Anisotropic chiral Rabi model with a Stark term: lowest level of a sector

A doublet (σz = ±1, σ₊ = σ₋† = |↑⟩⟨↓|) couples to untruncated oscillators a and b. In units of a's quantum,
H = a†a + b†b + σz + 0.5σz a†a + 0.2(aσ₊ + a†σ₋) + (b†σ₊ + bσ₋).
Enclose the lowest energy E among the states that H connects to |0,0,↓⟩ (no quanta in a, none in b).

Bounds are rounded outwards (lower ones down, upper ones up). Gaps, misses and percentage errors come from the printed numbers.

aσ₊ annihilates |0,0,↓⟩, and b†σ₊ and a†σ₋ alternately generate |0,0,↓⟩, |0,1,↑⟩, |1,1,↓⟩, |1,2,↑⟩, |2,2,↓⟩, …. In this chain d(n) = ⟨n|H|n⟩ and β(n) = ⟨n−1|H|n⟩², counting sites from 0.
|j,j,↓⟩: d(2j) = j + j − 1 − 0.5j = 1.5j − 1, β(2j) = 0.04j.
|j,j+1,↑⟩: d(2j+1) = j + (j+1) + 1 + 0.5j = 2.5j + 2, β(2j+1) = j+1.
Thus d = −1, 2, 0.5, 4.5, 2, 7, 3.5, 9.5, … and β = 0, 1, 0.04, 2, 0.08, 3, 0.12, 4, ….

For any weight q > 0, a link can lower the energy by at most qψ(n)² + (β/q)ψ(n−1)², by a completed square. So H ≥ diag R, with R(n) = d(n) − q(n) − β(n+1)/q(n+1) and q(0) = 0. The weights q(2j) = j and q(2j+1) = 2.5(j+1) give
R(2j) = 1.5j − 1 − j − 0.4 = 0.5j − 1.4,
R(2j+1) = 2.5j + 2 − 2.5(j+1) − 0.04 = −0.54.
So R = −1.4, −0.54, −0.9, −0.54, −0.4, … and E ≥ R(0) = −1.4.

Now keep sites 0 to 3 exact. For the tail, q(2j) = 1.25j and q(2j+1) = 2(j+1) give
R(2j) = 1.5j − 1 − 1.25j − 0.5 = 0.25j − 1.5,
R(2j+1) = 2.5j + 2 − 2(j+1) − 0.032 = 0.5j − 0.032.
Beyond site 3, R(n) ≥ R(4) = −1 ≥ x = −1.307, so there the pivots of H − x, eliminated inwards by p(n) = d(n) − x − β(n+1)/p(n+1), are at least q(n). From q(4) = 2.5, rounding down:
p(3): 5.807 − 0.08/2.5 → 5.775
p(2): 1.807 − 2/5.775 → 1.46
p(1): 3.307 − 0.04/1.46 → 3.279
p(0): 0.307 − 1/3.279 → 0.002
All are positive, so E ≥ −1.307. The state ψ = (20, −6, 1) has Σψ² = 437 and Σdψ² = −400 + 72 + 0.5 = −327.5, and the links subtract 2(120√1 + 6√0.04) ≥ 242.4, so ⟨H⟩ ≤ (−327.5 − 242.4)/437 ≤ −1.304.

The coupling lowers the level by S = d(0) − E ≈ 0.305. Each row is a separate certificate, whose pivots keep more digits than the worked ones.
last site kept | lower (pivots) | upper (chain cut there) | gap/S | time
1 | −1.3055 | −1.3027 | 0.0092 | 2 ms
2 | −1.30537 | −1.30464 | 0.0024 | 3 ms
3 | −1.3050946 | −1.3050915 | 1.0e-5 | 4 ms
4 | −1.30509425 | −1.30509383 | 1.4e-6 | 3 ms
5 | −1.3050941168 | −1.3050941155 | 4.3e-9 | 4 ms

The bound −1.4 misses by 31% of S, of which 78% is ⟨R⟩ − R(0) and 22% the dropped squares. Uncertified, ⟨a†a⟩ ≈ 0.00170, ⟨b†b⟩ ≈ 0.0868 and ⟨σz⟩ ≈ −0.830.

Second-order perturbation theory about site 0 gives −1 − 1/3 ≈ −1.33333, which is too low by 9.3% of S. Fourth order adds (1/3²)(1/3 − 0.04/1.5) ≈ 0.03407, and the sum, −1.29926, is too high by 1.9% of S.

With the couplings scaled by λ, new round weights, and the miss and S taken from each row's upper bound:
λ | bound from the least R | E | its miss/S
0.25 | −1.02500 | [−1.02071, −1.02070] | 21%
0.5 | −1.1000 | [−1.0814, −1.0813] | 23%
1.5 | −1.900 | [−1.631, −1.630] | 43%
2 | −2.600 | [−2.026, −2.025] | 56%
3 | −4.60 | [−2.97, −2.96] | 84%